Ising triangular-lattice fragment of seven spins with a mode that stretches one bond and shortens another

With Pauli matrices X, Y, Z, and no cut-off on the quanta, whose energy is the unit,
H = h + a†a + gV(a + a†), g = 0.5,
h = 0.5(X₁ + X₂ + X₃ + X₄ + X₅ + X₆ + X₇) + 0.25(Z₁Z₂ + Z₂Z₃ + Z₃Z₄ + Z₃Z₅ + Z₄Z₅ + Z₅Z₆ + Z₆Z₇),
V = Z₁Z₂ − Z₂Z₃.
Enclose the lowest energy E.

Bounds are rounded outwards (lower ones down, upper ones up). Gaps come from the printed numbers.

h has the lowest level −3.7001. With |A|² = A†A, dropping |a + gV|² leaves h − 0.25V² ≥ −4.285, where
V² = 2 − 2Z₁Z₃.
The bound ignores the commutators
C = [h, V] = −i(Y₁Z₂ + Z₁Y₂ − Y₂Z₃ − Z₂Y₃),
D = [V, C] = −2(X₁ + X₃) − 4X₂ + 4Z₁X₂Z₃,
C†C = 4 + 2(X₁X₂ − Y₁Y₃ − Z₁Z₃ + X₂X₃).

Eigenstates have ⟨[H, Va]⟩ = ⟨(C − V)a − gV²⟩ = 0. Adding cg times this and its adjoint turns the square into |a + g(1 − c)V − gcC|², and leaves h − g²[(1 + c²)V² − c(1 − c)D + c²C†C]. Its lowest level, a lower bound on E for any c, is at least −4.054 at c = 0.15, −4.027 at 0.2, −4.023 at 0.25, −4.044 at 0.3 and −4.157 at 0.4 (near the best of eleven values tried, 80 ms in all). For c = 0.25 the operator is
h − 0.265625V² + 0.046875D − 0.015625C†C = −0.59375 + 0.40625(X₁ + X₃) + 0.3125X₂ + 0.5(X₄ + X₅ + X₆ + X₇) − 0.03125(X₁X₂ − Y₁Y₃ + X₂X₃) + 0.25(Z₁Z₂ + Z₂Z₃ + Z₃Z₄ + Z₃Z₅ + Z₄Z₅ + Z₅Z₆ + Z₆Z₇) + 0.5625Z₁Z₃ + 0.1875Z₁X₂Z₃.

The adiabatic bound works with the coordinate q = (a + a†)/2 instead. The zero-point energy of an oscillator of frequency κ gives a†a ≥ (1 − κ²)q² − (1 − κ)/2, and what is left can be minimized at each q. The lowest level of h + qV is concave in q, so it lies above its chords, and its slope is at most 2 in size. At q = −1.2, −1, …, 1.2 it is at least −4.898, −4.572, −4.278, −4.032, −3.849, −3.738, −3.701, −3.735, −3.843, −4.025, −4.272, −4.567, −4.894. With κ = 0.4 the worst piece is −3.102 + 1.47q + 0.84q² − 0.3, at q ≈ −0.875, so E ≥ −4.046. A finer and wider grid gives −4.041 at κ = 0.4, and a coherent state at q = −0.05 gives E ≤ −3.700.

Ritz gives −3.855 with 1 quantum, −3.898 with 2, −3.91578 with 4 and −3.9165763 with 8. From below, E ≥ x if every 128×128 pivot Fₙ = h + n − x − (n + 1)g²VFₙ₊₁⁻¹V is positive, where a completed square shows Fₙ ≥ n/2 for large n. With that and Ritz at 17 quanta, E is in [−3.9165766, −3.9165765] (0.3 s). Relative to the shift from h's level (≈ 0.216) the gaps are 171% (square), 49% (commutator) and 58% (adiabatic).

uncertified means | h | V² | D | C†C
lowest level at c = 0 | −3.58 | 2.82 | 9.15 | 7.53
at c = 0.25 | −3.62 | 2.62 | 8.87 | 7.63
Ritz state, with ⟨a†a⟩ ≈ 0.19 | −3.47 | 2.49 | 6.84 | 7.68

As g varies, with the lower bounds on the left:
g | square | commutator (c) | adiabatic (κ) | E | coherent state
0.125 | −3.729 | −3.717 (0.2) | −3.716 (0.97) | [−3.710, −3.709] | −3.700
0.25 | −3.822 | −3.768 (0.2) | −3.768 (0.88) | [−3.741, −3.740] | −3.700
0.375 | −3.998 | −3.864 (0.25) | −3.856 (0.7) | [−3.802, −3.801] | −3.700
0.5 | −4.285 | −4.023 (0.25) | −4.041 (0.4) | [−3.917, −3.916] | −3.700
0.75 | −5.287 | −4.739 (0.15) | −5.055 (0.1) | [−4.637, −4.636] | −4.583
1 | −6.895 | −6.478 (0.05) | −6.740 (0.05) | [−6.263, −6.262] | −6.254